Ising model on the cubic lattice of linked octahedra, with J₁, J₂ and h

The infinite cubic lattice of linked octahedra consists of the integer points (x, y, z) with exactly two coordinates divisible by 3, with metric R² = x² + y² + z². Each site has a spin σ = ±1, and H = Σ J σᵢσⱼ − Σ h σᵢ, counting each pair once, with couplings labelled by symmetry class.

class | R² | example | pairs per site
1 | 1 | (1,0,0) to (2,0,0) | 1/2
2 | 2 | (1,0,0) to (0,1,0) | 2

Bound the ground-state energy per site, E₀, for (J₁, J₂, h) = (2, 1, 3), (2, 1, 1) and (−3, 1, 2).

With spatial averages M = ⟨σ⟩ and C = ⟨σᵢσⱼ⟩, the energy per site is E = (1/2)J₁C₁ + 2J₂C₂ − hM. An inequality that holds in every state of a small cluster can be averaged over all the cluster's symmetry images. That makes it a linear constraint on these moments in any configuration, periodic or not. Below, a, b, c, … are the values on a cluster's sites, in order, and brackets give the classes of their pairs. Each step adds a constraint that the last optimum violates, and minimizes E again. The steps were picked from a wider search, with the final certificate known.

For (2, 1, 3), E = −3M + C₁ + 2C₂. Term by term, E ≥ −6 at the moments (M, C₁, C₂) = (1, −1, −1).
On the pair a (1,0,0), b (0,1,0) [in class 2], L₁ = ⟨(1−a)(1−b)⟩ = 1 − 2M + C₂ ≥ 0. It was −2 at the last optimum; now linear programming gives E ≥ −3 at (0, −1, −1).
On the equilateral triangle a (1,0,0), b (0,1,0), c (0,0,1) [all pairs in class 2], ⟨(a+b+c)²⟩ = 3 + 6C₂ ≥ 1, as the sum is odd, so L₂ = 1 + 3C₂ ≥ 0. It was −2; now E ≥ −8/3 at (1/3, −1, −1/3).
On (1,0,0), (2,0,0) [in class 1], L₃ = ⟨(1−a)(1−b)⟩ = 1 − 2M + C₁ ≥ 0. It was −2/3; now E ≥ −2 at (1/3, −1/3, −1/3).
The certificate is E + 2 = (1/2)L₁ + (1/2)L₂ + L₃, in which no term is negative. From above, a search of periodic cells suggests σ = −1 only at (0,0,−1), (2,0,0), (0,0,1), (1,0,3), with periods (3,3,0), (3,0,3), (0,3,3) (12-site cell). Per cell 4 of 6 and 16 of 24 pairs are antiparallel, which matches the optimum, so E₀ = −2.
Relative to the ordering energy (a uniformly random configuration’s energy minus this one’s), 2, the gap went 200%, 50%, 33%, 0, and dropping one constraint reopens it to 33% (L₁), 50% (L₂) or 33% (L₃). For general couplings the multipliers are (h − J₁)/2 on L₁, (J₁ + 4J₂ − h)/6 on L₂ and J₁/2 on L₃. Varying h alone, the proof holds for 2 ≤ h ≤ 6. Below 2 the structure is beaten by σ = −1 only at (0,0,−1), (−1,0,0), (2,0,0), (0,2,0), (0,0,1), (0,1,3), with periods (3,3,0), (3,0,3), (0,3,3) (12-site cell), with moments (0, −1, −1/3). Above 6 it is beaten by σ = +1 everywhere, with moments (1, 1, 1).

For (2, 1, 1), E = −M + C₁ + 2C₂. With L₁ to L₃, E ≥ −5/3 at (0, −1, −1/3).
The certificate is E + 5/3 = (2/3)L₂ + (1/2)L₃ + (1/2)(1 + C₁). Take σ = −1 only at (0,0,−1), (−1,0,0), (2,0,0), (0,2,0), (0,0,1), (0,1,3), with periods (3,3,0), (3,0,3), (0,3,3) (12-site cell). Per cell 6 of 6 and 16 of 24 pairs are antiparallel, which matches the optimum, so E₀ = −5/3.
Relative to the ordering energy, 5/3, dropping one constraint reopens the gap to 80% (L₂) or 20% (L₃). As M = −(1/2)L₃ + (1/2)(1 + C₁), any configuration within ε of E₀ has −ε ≤ M ≤ ε.

For (−3, 1, 2), E = −2M − (3/2)C₁ + 2C₂. With L₁ to L₃, E ≥ −17/6 at (1/3, 1, −1/3).
The certificate is E + 17/6 = L₁ + (1/3)L₂ + (3/2)(1 − C₁). Take σ = −1 only where y ≡ 1, 2 mod 3 (6-site cell). Per cell 0 of 3 and 8 of 12 pairs are antiparallel, which matches the optimum, so E₀ = −17/6.
Relative to the ordering energy, 17/6, dropping one constraint reopens the gap to 47% (L₁) or 24% (L₂). For general couplings the multipliers are h/2 on L₁, (4J₂ − h)/6 on L₂ and −J₁/2 on (1 − C₁). Varying h alone, the proof holds for 0 ≤ h ≤ 4. Above 4 the structure is beaten by σ = +1 everywhere, with moments (1, 1, 1).

The searches whose results were kept took 0.3 s.